Freezing one spin at a time: a lower bound for a 12-site piece of the triangular lattice in the attractive Hubbard model

The sites, with one orbital each, lie on a triangular grid:

           1
 2   3   4   5
   6   7   8   9  10
                11  12

The 20 nearest-neighbour bonds are 2–3–4–5, 6–7–…–12, 1–4, 1–5, 2–6, 3–6, 3–7, 4–7, 4–8, 5–8, 5–9, 9–11 and 10–12. The Hamiltonian is H = −t Σ hᵢⱼ + U Σ nᵢ↑nᵢ↓, where hᵢⱼ = Σσ (c†ᵢσ cⱼσ + h.c.) hops along a bond. Here t = 1 and U = −2, so energies are in units of t.

We bound E₀, the lowest energy of this finite lattice model with 12 electrons, from below using only 12×12 matrices.

Bounds are rounded outwards (lower ones down, upper ones up), unless marked “about”. Gaps and percentages come from the printed numbers.

The one-electron levels are −3.709, −2.690, −2.018, −0.553, −0.363, 0.672, 0.688, 1, 1.249, 1.712, 1.878 and 2.134, so 12 free electrons close a shell below a gap of 0.016. Minimizing the one-body part and the interaction separately gives about −29.32. From above, the best determinant found gives −24.008 and a Lanczos vector of spin 0 over 853,776 determinants gives E₀ ≤ −24.576, a correlation energy of 0.568.

Every multiplet has a state with six electrons of each spin. Write H = H↑ + H↓, where H↑ has the up spins' one-body terms and half of the interaction. The down electrons don't move in H↑ (a Falicov–Kimball model), so its minimum is found by freezing them on six sites, lowering those by 1, and filling the lowest six levels. H↓ has the same minimum. There are 924 patterns, in 672 symmetry classes, and all were bounded in interval arithmetic in 0.04 s. These are the lowest eight and the highest two. A bond is cut if just one of its ends holds a frozen electron.

frozen on | equivalent patterns | bonds cut | moving electrons there | energy ≥
{1, 2, 7, 8, 9, 12} | 1 | 14 | 4.28 | −12.6850
{1, 2, 3, 8, 9, 12} | 1 | 14 | 4.25 | −12.5842
{1, 2, 6, 7, 9, 12} | 1 | 13 | 4.21 | −12.5642
{1, 2, 5, 7, 9, 12} | 1 | 14 | 4.22 | −12.5617
{1, 2, 6, 8, 9, 12} | 1 | 13 | 4.20 | −12.5575
{1, 2, 5, 8, 9, 12} | 1 | 10 | 4.08 | −12.5444
{1, 2, 7, 8, 10, 12} | 2 | 13 | 4.21 | −12.5397
{1, 2, 4, 8, 9, 12} | 1 | 13 | 4.11 | −12.5351
{3, 4, 6, 8, 10, 11} | 1 | 14 | not unique | −11.8350
{3, 4, 5, 6, 10, 11} | 1 | 14 | not unique | −11.8036

With {1, 2, 7, 8, 9, 12} frozen, the filled levels are −4.226, −3.138, −2.460, −1.472, −1.209 and −0.180, and the next is 0.487. Before rounding, the filled levels add up to the table's first energy, so E₀ ≥ 2×(−12.6850) = −25.3700. That closes 83% of the distance from −29.32 to the upper bound and leaves 140% of the correlation energy.

Nothing yet makes the frozen and the moving electrons share one density, as the two spins do at Sᶻ = 0 in any multiplet. Adding Σ wᵢ(nᵢ↑ − nᵢ↓) to H↑ and subtracting it from H↓ leaves H unchanged, and keeps the halves mirror images. A moving electron now pays wᵢ and a frozen one −wᵢ. The table gives mean densities per spin and site for the pattern above, each rounded on its own, and tuned values of w, with w₁ = 0.

equivalent sites | frozen | moving | trial state | w
1 | 1 | 0.71 | 0.67 | 0
2 | 1 | 0.78 | 0.73 | −0.01
3 | 0 | 0.28 | 0.34 | 0.23
4 | 0 | 0.29 | 0.38 | 0.2
5 | 0 | 0.30 | 0.39 | 0.22
6 | 0 | 0.27 | 0.38 | 0.21
7 | 1 | 0.63 | 0.52 | 0.11
8 | 1 | 0.70 | 0.57 | 0.11
9 | 1 | 0.67 | 0.57 | 0.1
10, 11 | 0 | 0.29 | 0.34 | 0.29
12 | 1 | 0.79 | 0.76 | 0.11

lowest patterns now | bonds cut | filled levels' sum ≥ | Σw over the pattern | energy ≥
{1, 3, 4, 6, 7, 10} | 9 | −11.3696 | 1.04 | −12.4096
{1, 2, 3, 8, 9, 12} | 14 | −11.8695 | 0.54 | −12.4095
{1, 2, 7, 8, 9, 12} | 14 | −11.9886 | 0.42 | −12.4086
{1, 2, 7, 8, 10, 12} | 13 | −11.7980 | 0.61 | −12.4080
{1, 3, 5, 6, 7, 10} | 12 | −11.3476 | 1.06 | −12.4076
{3, 5, 6, 7, 9, 12} | 13 | −11.4268 | 0.98 | −12.4068

So E₀ ≥ 2×(−12.4096) = −24.8192, and the gap shrinks by 69%, to 43% of the correlation energy. For other U and electron numbers N the same steps give:

U | N | a lowest pattern at w = 0 | bonds cut | E₀ ≥ | with tuned w | E₀ ≤ (determinant)
−4 | 12 | {1, 2, 7, 8, 9, 12} | 14 | −34.394 | −33.698 | −31.591
0.5 | 12 | {3, 4, 5, 6, 10, 11} | 14 | −16.231 | −15.982 | −15.826
2 | 12 | {3, 4, 5, 6, 10, 11} | 14 | −13.370 | −12.622 | −11.482
4 | 12 | {3, 4, 5, 6, 10, 11} | 14 | −10.394 | −9.608 | −6.897
8 | 12 | {3, 4, 5, 6, 10, 11} | 14 | −6.673 | −6.290 | −3.670
16 | 12 | {2, 4, 5, 7, 10, 11} | 15 | −3.700 | −3.562 | −1.865
−2 | 6 | {3, 5, 10} | 11 | −19.025 | −18.791 | −18.418
−2 | 8 | {1, 3, 8, 10} | 13 | −21.775 | −21.692 | −20.875
−2 | 10 | {1, 2, 7, 9, 12} | 14 | −24.293 | −23.807 | −23.068
−2 | 14 | {1, 2, 3, 6, 8, 9, 12} | 13 | −26.059 | −25.565 | −24.764
−2 | 16 | {1, 2, 3, 6, 8, 10, 11, 12} | 11 | −26.302 | −26.035 | −25.274
−2 | 18 | {1, 2, 3, 5, 6, 8, 10, 11, 12} | 11 | −26.525 | −26.105 | −25.527